A wire network of seven cells at flux 1/5 per square

· 1 · · ·
· 2 2 3 4
· 5 5 · ·
6 5 · · ·
7 · · · ·

Equal digits mark the unit squares of one cell, and thin wires follow the cells' outlines. With f = 1/5 flux quanta per square, bound the lowest eigenvalue λ of (−i d/ds − a)², where a is the vector potential along a wire and junctions are Kirchhoff. In a superconductor, λ sets the Little–Parks shift of Tc.

Bounds are rounded outwards (lower ones down, upper ones up). Percentages come from the printed bounds.

From the picture's lower left corner, the junctions are at A(1, 4), B(2, 4), C(3, 4), D(4, 4), E(1, 3), F(3, 3), G(4, 3), H(1, 2), I(0, 1), J(1, 1). A ring of length P whose flux is δ from an integer costs at least (2πδ/P)². Share out each wire's kinetic energy among rings:

cells enclosed | wires | P | flux | level | share | share×level ≥
1 | AB AB′ | 4 | 1/5 | π²/100 | 3/5 | 0.0592
2 | AB AE BC CF EF | 6 | 2/5 | 4π²/225 | 3/10 | 0.0526
3 | CD CF DG FG | 4 | 1/5 | π²/100 | 1/10 | 0.0098
4 | DG DG′ | 4 | 1/5 | π²/100 | 1/2 | 0.0493
5 | EF EH FJ HJ | 8 | 3/5 | π²/100 | 3/5 | 0.0592
6 | HI HJ IJ | 4 | 1/5 | π²/100 | 1/10 | 0.0098
7 | IJ IJ′ | 4 | 1/5 | π²/100 | 1/2 | 0.0493
2, 3 | AB AE BC CD DG EF FG | 8 | 3/5 | π²/100 | 1/10 | 0.0098
3, 4 | CD CF DG′ FG | 6 | 2/5 | 4π²/225 | 3/10 | 0.0526
6, 7 | HI HJ IJ′ | 6 | 2/5 | 4π²/225 | 3/10 | 0.0526
1, 2, 5, 6 | AB′ AE BC CF EH FJ HI IJ | 14 | 7/5 | 4π²/1225 | 3/10 | 0.0096
1, 2, 3, 5, 6 | AB′ AE BC CD DG EH FG FJ HI IJ | 16 | 8/5 | π²/400 | 1/10 | 0.0024

No wire's shares may exceed 1 in all, and each wire collects share×level from every ring through it. The phase θ is for later.

wire | cells beside it | ℓ | θ = 2πf∫x dy | share used | cost per probability
AB | 1, 2 | 1 | 0 | 1 | 0.0592 + 0.0526 + 0.0098 = 0.1216
AB′ | 1 | 3 | −2π/5 | 1 | 0.0592 + 0.0096 + 0.0024 = 0.0712
AE | 2 | 1 | −2π/5 | 4/5 | 0.0526 + 0.0098 + 0.0096 + 0.0024 = 0.0744
BC | 2 | 1 | 0 | 4/5 | 0.0526 + 0.0098 + 0.0096 + 0.0024 = 0.0744
CD | 3 | 1 | 0 | 3/5 | 0.0098 + 0.0098 + 0.0526 + 0.0024 = 0.0746
CF | 2, 3 | 1 | −6π/5 | 1 | 0.0526 + 0.0098 + 0.0526 + 0.0096 = 0.1246
DG | 3, 4 | 1 | −8π/5 | 4/5 | 0.0098 + 0.0493 + 0.0098 + 0.0024 = 0.0713
DG′ | 4 | 3 | −2π | 4/5 | 0.0493 + 0.0526 = 0.1019
EF | 2, 5 | 2 | 0 | 1 | 0.0526 + 0.0592 + 0.0098 = 0.1216
EH | 5 | 1 | −2π/5 | 1 | 0.0592 + 0.0096 + 0.0024 = 0.0712
FG | 3 | 1 | 0 | 3/5 | 0.0098 + 0.0098 + 0.0526 + 0.0024 = 0.0746
FJ | 5 | 4 | −2π | 1 | 0.0592 + 0.0096 + 0.0024 = 0.0712
HI | 6 | 2 | 0 | 4/5 | 0.0098 + 0.0526 + 0.0096 + 0.0024 = 0.0744
HJ | 5, 6 | 1 | −2π/5 | 1 | 0.0592 + 0.0098 + 0.0526 = 0.1216
IJ | 6, 7 | 1 | 0 | 1 | 0.0098 + 0.0493 + 0.0096 + 0.0024 = 0.0711
IJ′ | 7 | 3 | 2π/5 | 4/5 | 0.0493 + 0.0526 = 0.1019

The cheapest wire bounds the whole, so λ ≥ 0.0711, set by IJ. From above, London's trial state has constant modulus. If its phase winds (0, 0, 0, 0, 1, 0, 0) times around the cells, its loop currents 2πj obey Kirchhoff's equations, with lengths as resistances and winding − flux as the source:

4j₁ − j₂ = −1/5
−j₁ + 6j₂ − j₃ − 2j₅ = −2/5
−j₂ + 4j₃ − j₄ = −1/5
−j₃ + 4j₄ = −1/5
−2j₂ + 8j₅ − j₆ = 1 − 3/5
−j₅ + 4j₆ − j₇ = −1/5
−j₆ + 4j₇ = −1/5

Thus j ≈ (−0.0717, −0.0867, −0.0898, −0.0724, 0.0207, −0.0612, −0.0653), and Σj×(right side) ≈ 0.1150. Times 4π², over the total length 27, this gives λ ≤ 0.1682. The windings (0, 1, 0, 0, 0, 0, 0) give the next-lowest value, 0.2051.

Solving on each wire gives an exact count. The levels below k² number Σ⌊kℓ/π⌋ plus the negative pivots of the Hermitian matrix with diagonal Σ cot kℓ and off-diagonals −Σexp(iθ)/sin kℓ.

Here every kℓ is below π, so only the pivots count.

k | pivots, A to J | count
0.3831 | 5.41, 3.53, 5.42, 4.09, 3.63, 4.14, 1.01, 3.91, 3.44, 0.00041 | 0
0.3832 | 5.41, 3.53, 5.42, 4.09, 3.62, 4.14, 1.01, 3.91, 3.44, −0.0025 | 1

The count gives 0.146765 ≤ λ ≤ 0.146843. The rings reach 48% of that upper bound, and London's exceeds it by 15%.

The three methods at this and other fields:

flux f | rings' bound, best shares | λ | London's bound | windings
1/12 | 0.0306 | 0.0539 to 0.0540 | 0.0550 | (0, 0, 0, 0, 0, 0, 0)
1/6 | 0.0669 | 0.116 to 0.117 | 0.131 | (0, 0, 0, 0, 1, 0, 0)
1/5 | 0.0736 | 0.146765 to 0.146843 | 0.169 | (0, 0, 0, 0, 1, 0, 0)
1/4 | 0.0625 | 0.176 to 0.177 | 0.197 | (0, 1, 0, 0, 1, 0, 0)
1/3 | 0.0438 | 0.197 to 0.198 | 0.264 | (0, 1, 0, 0, 1, 0, 0)
5/12 | 0.0438 | 0.230 to 0.231 | 0.373 | (0, 1, 0, 1, 1, 1, 0)
1/2 | 0.117 | 0.268 to 0.269 | 0.416 | (0, 1, 1, 0, 2, 0, 1)